Choosing moments to bound the energy of a seven-site cluster with 12 bonds in the extended Hubbard model

The seven sites have one orbital each, and the 12 bonds are 1–2–3–4–5–6, 1–5, 1–7, 2–7, 3–7, 4–6, 4–7 and 5–7. The Hamiltonian is H = −t Σ hᵢⱼ + U Σ nᵢ↑nᵢ↓ + V Σ (nᵢ − 1)(nⱼ − 1), where hᵢⱼ = Σσ (c†ᵢσ cⱼσ + h.c.) hops along a bond. Here t = −1, U = 6 and V = 2 on the bonds, so energies are in units of |t|.

E₀ is the lowest energy of this finite lattice model with nine electrons. Which of 11 families of constraints raise a lower bound on it most?

Bounds are rounded outwards (lower ones down, upper ones up), and in the table of candidates, shares between 1.5% and 2% are rounded down. Unless stated otherwise, gaps and percentages come from the printed numbers.

The one-electron levels are −1.838, −1.618, −1.535, −0.587, 0.618, 1.334 and 3.625, so nine free electrons leave an open shell, with one in the orbital at 0.618, at a total of −10.54. With the interaction, the best determinant found gives E₀ ≤ 5.4145, and a Lanczos vector of spin 1/2 over 735 determinants gives E₀ ≤ 4.4337. Their difference, 0.9808, serves as the correlation energy.

A ground state chosen with total Sᶻ = ½ makes the matrix ⟨A†B⟩ positive semidefinite for A, B in any list of operators, and has ⟨A†(Σnᵢ − 9)⟩ = ⟨A†(Sᶻ − ½)⟩ = 0, so the least ⟨H⟩ under these conditions is a lower bound. The first list has 1, cᵢσ, nᵢ, nᵢ↑nᵢ↓, cᵢ↑cᵢ↓, the spins Sᵢ and their adjoints. Averaging over the symmetry (1↔3, 4↔5) leaves 178 unknown moments, and the bound is 0.9644. No state has the optimal moments found. They make site 7 empty, single and double with probabilities p₀ = 0.000, p₁ = 0.743 and p₂ = 0.257, for which Cauchy–Schwarz limits √(⟨h₁₇⟩² + ⟨h₂₇⟩² + ⟨h₃₇⟩² + ⟨h₄₇⟩² + ⟨h₅₇⟩²) to √(8p₁)(√p₀ + √p₂) = 1.24, yet they have √(0.969² + 1.115² + 0.969² + 0.556² + 0.556²) = 1.93.

At site 1 the equations of motion are
  [c₁↑, H] = c₂↑ + c₅↑ + c₇↑ + 6n₁↓c₁↑ + φc₁↑,
  [n₁↓c₁↑, H] = 6n₁↓c₁↑ + φn₁↓c₁↑ + (n₁↓c₂↑ − S⁻₁c₂↓ + c†₂↓c₁↑c₁↓) + (n₁↓c₅↑ − S⁻₁c₅↓ + c†₅↓c₁↑c₁↓) + (n₁↓c₇↑ − S⁻₁c₇↓ + c†₇↓c₁↑c₁↓),
where φ = 2(n₂ − 1) + 2(n₅ − 1) + 2(n₇ − 1) is the potential of the other sites.
They suggest some of these 11 candidates, each taken together with adjoints, spin-rotated images and i ↔ j:
- Hubbard operators: nᵢ↓cᵢ↑ on the 7 sites
- bond hops: c†ᵢσ cⱼσ′ on the 12 bonds
- bond pairs: cᵢσ cⱼσ′ on the 12 bonds
- spin-dressed electrons: Sᶻᵢcⱼ↑ + S⁻ᵢcⱼ↓ on the 12 bonds
- charge-dressed electrons: nᵢcⱼ↑ on the 12 bonds
- exchange operators: Sᵢ·Sⱼ on the 12 bonds
- spin twists: Sᵢ×Sⱼ on the 12 bonds
- distant spin dressings: Sᶻᵢcₖ↑ + S⁻ᵢcₖ↓ on the 8 pairs i, k two bonds apart
- distant hops: c†ᵢσ cₖσ′ on the 8 pairs i, k two bonds apart
- two-site density matrices: ρ ⪰ 0 on the 12 bonds
- three-site density matrices: ρ ⪰ 0 on the 20 connected triples

Each round tries every candidate left. The table gives the share of the remaining gap that it closes, and the best is kept. A row ends when its family is kept. We stop after five rounds. Figures for sets whose bounds aren't printed use unrounded values.

candidate | round 1 | round 2 | round 3 | round 4 | round 5
Hubbard operators | 38% | 5% | 1% | 1% | 1%
bond hops | 79%
bond pairs | 26% | 18% | 11% | 5% | 3%
spin-dressed electrons | 0.2% | 14% | 1.8% | 2% | 2%
charge-dressed electrons | 36% | 2% | 0.2% | 0.1% | 0.1%
exchange operators | 0% | 0.4% | 1% | 7%
spin twists | 0% | 0.3% | 0.1% | 5% | 4%
distant spin dressings | 0.1% | 0.3% | 0% | 0% | 0%
distant hops | 14% | 53%
two-site density matrices | 20% | 3% | 2% | 0% | 0%
three-site density matrices | 57% | 21% | 16%

round | added | moments | largest block | seconds for the kept set | E₀ ≥ | gap/correlation energy
1 | bond hops | 722 | 40 | 0.7 | 3.6906 | 76%
2 | distant hops | 1076 | 58 | 2.7 | 4.0837 | 36%
3 | three-site density matrices | 2492 | 58 | 8.8 | 4.1398 | 30%
4 | exchange operators | 2676 | 65 | 13 | 4.1599 | 28%
5 | spin twists | 2960 | 71 | 20 | 4.1722 | 27%

The spin-dressed electrons work together with the bond hops: they raise the bound by 0.006 in round 1, but by 0.101 in round 2. Once the bond hops are in, the gain from three-site density matrices falls from 1.987 to 0.153. Leaving one family out of the final set multiplies its gap by 5.3 (bond hops), 1.96 (distant hops), 1.31 (three-site density matrices), 1.07 (exchange operators) and 1.05 (spin twists).

Here are some uncertified moments of the optima found, beside the symmetry-averaged trial state's. Some spin correlations are left out.

moment | round 1 | round 2 | round 5 | trial state
⟨n₁⟩ | 1.304 | 1.296 | 1.297 | 1.294
⟨n₂⟩ | 1.311 | 1.316 | 1.312 | 1.319
⟨n₄⟩ | 1.214 | 1.212 | 1.212 | 1.211
⟨n₆⟩ | 1.416 | 1.413 | 1.412 | 1.414
⟨n₇⟩ | 1.236 | 1.258 | 1.259 | 1.257
⟨n₁↑n₁↓⟩ | 0.326 | 0.321 | 0.324 | 0.329
⟨n₂↑n₂↓⟩ | 0.343 | 0.358 | 0.357 | 0.373
⟨n₄↑n₄↓⟩ | 0.269 | 0.281 | 0.288 | 0.302
⟨n₆↑n₆↓⟩ | 0.431 | 0.433 | 0.435 | 0.443
⟨n₇↑n₇↓⟩ | 0.282 | 0.313 | 0.322 | 0.336
⟨h₁₂⟩ | −0.795 | −0.771 | −0.772 | −0.785
⟨h₁₅⟩ | −0.731 | −0.595 | −0.597 | −0.547
⟨h₁₇⟩ | −0.813 | −0.834 | −0.833 | −0.858
⟨h₂₇⟩ | −0.897 | −1.010 | −1.017 | −1.097
⟨h₄₅⟩ | −0.802 | −0.908 | −0.926 | −1.033
⟨S₁·S₂⟩ | – | – | −0.094 | −0.088
⟨S₁·S₅⟩ | – | – | −0.033 | −0.012
⟨S₁·S₇⟩ | – | – | −0.139 | −0.138
⟨S₂·S₇⟩ | – | – | −0.184 | −0.191

The mean occupations per one-electron orbital, each rounded on its own, are:

level | round 1 | round 2 | round 5 | trial state
−1.838 | 1.908 | 1.929 | 1.933 | 1.940
−1.618 | 1.968 | 1.920 | 1.923 | 1.933
−1.535 | 1.919 | 1.914 | 1.915 | 1.919
−0.587 | 1.811 | 1.897 | 1.892 | 1.914
0.618 | 0.924 | 0.974 | 0.980 | 1.016
1.334 | 0.455 | 0.250 | 0.256 | 0.188
3.625 | 0.015 | 0.115 | 0.101 | 0.090

With the multipliers checked in interval arithmetic, the families kept give 4.1722 ≤ E₀ ≤ 4.4337. For other values of V, here is the bracket with the first list and Hubbard operators, and the share of it that one more family closes. Families that would need 1800 moments or more in the original model are left out.

V | 0 | 0.75 | 1.5 | 3 | 6
E₀ ≤ | 4.387 | 4.515 | 4.516 | 3.959 | −3.196
E₀ ≥ | 3.678 | 3.282 | 2.741 | 0.933 | −8.219
bond hops | 11% | 47% | 61% | 78% | 70%
bond pairs | 0% | 3% | 3% | 9% | 44%
spin-dressed electrons | 64% | 31% | 16% | 3% | 7%
charge-dressed electrons | 24% | 54% | 63% | 71% | 83%
exchange operators | 0% | 0% | 0% | 0% | <0.1%
spin twists | 0% | 0% | 0% | 0% | 0%
distant spin dressings | 55% | 24% | 12% | 1% | 3%
distant hops | 0% | 5% | 9% | 22% | 26%
two-site density matrices | 8% | 14% | 11% | 7% | 36%